Partition function of an Ising spin glass on a prism over a 9-gon

Spins σ = ±1 on sites a to r have H = −ΣJσσ′ over 27 bonds.
J = 1: jr, pq
J = −1: ab, ai, aj, bc, en, gp, jk, lm, mn, op, qr
J = 3: cd, cl, ef, fo, gh, kl, no
J = −3: bk, de, dm, fg, hi, hq, ir
Bound ln Z at kT = 4.

Bounds are rounded outwards (lower ones down, upper ones up), and the gaps between them come from the printed numbers.

As a trial state, keep only the tree ab, aj, bk, cd, cl, de, dm, ef, fg, fo, gh, hi, hq, ir, kl, no, pq. Correlations multiply along it, with t₁ = tanh(1/4) = 0.2449 and t₃ = tanh(3/4) = 0.6351, so the other bonds' J⟨σσ⟩ are: ai via bklcdefgh, t₁t₃⁹; bc via kl, t₃³; en via fo, −t₃³; gp via hq, t₁t₃²; jk via ab, t₁²t₃; jr via abklcdefghi, −t₁²t₃¹⁰; lm via cd, t₃³; mn via defo, −t₃⁵; op via fghq, −t₁t₃⁴; qr via hi, t₃³. Gibbs–Bogoliubov adds (t₁²t₃ + t₁t₃² + 2t₃³ − t₁t₃⁴ − t₃⁵ + t₁t₃⁹ − t₁²t₃¹⁰)/T to 18 ln 2 + 3 ln cosh(1/4) + 14 ln cosh(3/4), so ln Z ≥ 16.312. Retuning the tree's correlations gives 16.375, with cl moving most, to 0.76.

If a random tree contains each bond with probability ρ, then H is the mean of tree models with couplings J/ρ, and convexity bounds ln Z from above. With the two trees
aj, bc, bk, cd, cl, de, dm, en, fg, fo, gh, gp, ir, jr, no, pq, qr
ab, ai, bk, cl, dm, ef, fo, gh, hi, hq, ir, jk, kl, lm, mn, no, op
equally likely, ln Z ≤ 18 ln 2 + (13/2) ln cosh(1/2) + 7 ln cosh(3/4) + (7/2) ln cosh(3/2) ≤ 18.060. Weighting all spanning trees by Π|J| makes ρ = |J| times the effective resistance: it runs from about 0.37 on en to about 0.79 on fg. The unrounded values give 17.825.

Any n sites can hold Σρ ≤ n − 1, and within that limit the best ρ evens out |J|/ρ. Taking the densest part each time, and then contracting it, gives the bonds among b, c, d, e, f, k, l, m, n, o, with Σ|J| = 31 for nine tree bonds; then the bonds among h, i, q, r, with Σ|J| = 10 for three tree bonds; then fg, gh, gp, op, pq, with Σ|J| = 9 for three tree bonds; then ab, ai, aj, jk, jr, with Σ|J| = 5 for two tree bonds. So ln Z ≤ 18 ln 2 + 9 ln cosh(31/36) + 3 ln cosh(5/6) + 3 ln cosh(3/4) + 2 ln cosh(5/8) ≤ 17.550, whatever the signs.

Splitting Z by the relative signs of some spins merges them into one, which feels the sum of their fields. Each line bounds one branch's ln Z with its own best ρ, after any constant ΣJσσ′/T among the merged spins.
e = o: field −3d + 6f + 2n − p; 17 ln 2 + ln cosh(3/2) + 5 ln cosh(17/20) + 3 ln cosh(5/6) + 5 ln cosh(3/4) + 2 ln cosh(5/8) ≤ 16.861
e = −o: field −3d − 4n + p; 17 ln 2 + ln cosh(1) + 6 ln cosh(7/8) + 3 ln cosh(5/6) + 2 ln cosh(3/4) + 4 ln cosh(1/2) ≤ 16.207
e = o = m: field −6d + 6f − l + n − p; 16 ln 2 + 2 ln cosh(3/2) + 4 ln cosh(7/8) + 3 ln cosh(5/6) + 3 ln cosh(3/4) + 2 ln cosh(5/8) + ln cosh(1/4) ≤ 16.2825
e = o = −m: field 6f + l + 3n − p; 16 ln 2 + ln cosh(3/2) + 6 ln cosh(5/6) + 5 ln cosh(3/4) + 3 ln cosh(1/2) ≤ 15.4767
e = −o = m: field −6d − l − 5n + p; 16 ln 2 + ln cosh(3/2) + ln cosh(5/4) + 4 ln cosh(7/8) + 3 ln cosh(5/6) + 2 ln cosh(3/4) + 4 ln cosh(1/2) ≤ 15.8865
e = −o = −m: field l − 3n + p; 16 ln 2 + 6 ln cosh(5/6) + 4 ln cosh(3/4) + ln cosh(1/2) + 4 ln cosh(7/16) ≤ 14.4939
The table sums Z over these branches and those of further splits, giving each its own retuned tree for the lower bound. The spins are picked greedily for the upper bound, in an untimed search. Gaps are relative to ln Z − 18 ln 2, which by enumeration is 4.134.
spins merged | ln Z ≥ | ln Z ≤ | gap | time
eo | 16.432 | 17.280 | 21% | 0.2 s
eom | 16.460 | 17.110 | 16% | 0.3 s
eomg | 16.492 | 17.018 | 13% | 0.6 s
eomgq | 16.507 | 16.952 | 11% | 0.9 s
eomgqc | 16.519 | 16.918 | 9.7% | 2 s
eomgqck | 16.549 | 16.854 | 7.4% | 3 s
eomgqckj | 16.579 | 16.793 | 5.2% | 5 s

Of nine rings of 4 bonds, airj, efon and fgpo are frustrated. Enumeration gives the levels −47 (×4), −45 (×10), −43 (×18), −41 (×34), … and ln Z = 16.611. Bethe's choice ρ = 1 gives 16.494, which the bounds already show to be too low. At other temperatures, without branching, ln Z is bounded as follows.
T | tree ≥ | exact | reweighted ≤
16 | 12.72 | 12.75 | 12.83
8 | 13.47 | 13.55 | 13.85
2 | 25.85 | 26.21 | 28.89
1 | 48.56 | 48.76 | 55.73